A particle in a convex quadrilateral

The vertices are A(0, 0), B(5, 4), C(4, 5) and D(1, 2). Bound the lowest eigenvalue λ of the continuum −∇² with hard walls.

Bounds are rounded outwards (lower ones down, upper ones up), and mean energies are rounded up. Gaps and errors come from the printed bounds.

Each side has a linear function d that vanishes on it, and a point's distance from it is d/|∇d|.

side | function | length | value at (4, 4) | length/distance
AB | d₁ = 5y − 4x | √41 | 4 | 41/4
BC | d₂ = 9 − x − y | √2 | 1 | 2
CD | d₃ = x + 1 − y | 3√2 | 1 | 6
DA | d₄ = 2x − y | √5 | 4 | 5/4

The area is S = 6, the perimeter P = 14.296, and the last column adds up to Q = 19.500. As 2d₁ + d₂ + 9d₃ = 18, the inradius is R ≤ 18/(2√41 + √2 + 9√2) ≤ 0.6680. With j = 2.4048255… the first zero of J₀, the classical inequalities for convex regions give:

name | inequality | bound
Hersch | λ ≥ (π/2R)² | 5.529
Makai | λ ≥ (πP/4S)² | 3.501
Faber–Krahn | λ ≥ πj²/S | 3.028
Pólya–Szegő | λ ≤ j²Q/2S | 9.398
Pólya | λ ≤ (πP/2S)² | 14.01

Next, |∇ψ|² = (∂yψ)² + (∂xψ)². The longest chords in these directions are (9/5)×(0, 1) (between C and (4, 16/5)) and 2×(1, 0) (between B and (3, 4)). On a chord t×v, the squared derivative along v costs at least π²/t², so λ ≥ π²(25/81 + 1/4) ≥ 5.513.

Barta's bound is the infimum of −∇²φ/φ for a positive φ. With φ = d₁ d₂^0.7 d₃ that ratio is

0.42/d₂² + 1.4/(d₁d₂) + 18/(d₁d₃).

Exact Bernstein coefficients on 23 triangles show it to be at least 5.14. At (3.8, 3.9), where d = (4.3, 1.3, 0.9, 3.7), it is 5.150. This bound is below Hersch's.

Crouzeix–Raviart elements prove λ₂ ≥ 9.41, so Temple's bound is mean − variance/(9.41 − mean). The trial states are d₁d₂d₃d₄ times a polynomial. The mean energy and variance below belong to the polynomial that is best for Temple, and Rayleigh's upper bound has its own.

degree | terms | mean | variance | Temple | Rayleigh | gap/Rayleigh | time
0 | 1 | 9.273 | 82.0 | no bound | 9.273 | – | 5 ms
1 | 3 | 7.514 | 4.864 | 4.948 | 7.420 | 33% | 7 ms
2 | 6 | 7.340 | 1.874 | 6.434 | 7.338 | 12% | 8 ms
4 | 15 | 7.2821 | 0.101 | 7.234 | 7.278 | 0.60% | 10 ms
6 | 28 | 7.2918 | 0.050 | 7.2681 | 7.2764 | 0.11% | 20 ms
8 | 45 | 7.3038 | 0.064 | 7.2734 | 7.276234 | 0.039% | 40 ms

Lehmann–Goerisch with 721 quintic finite-element functions gives 7.276187 ≤ λ ≤ 7.276189. Measured from the latter, Temple's error at degree 8 is about 62 times Rayleigh's. At D, with 161.6°, ψ grows as r^1.11, but these polynomials as r².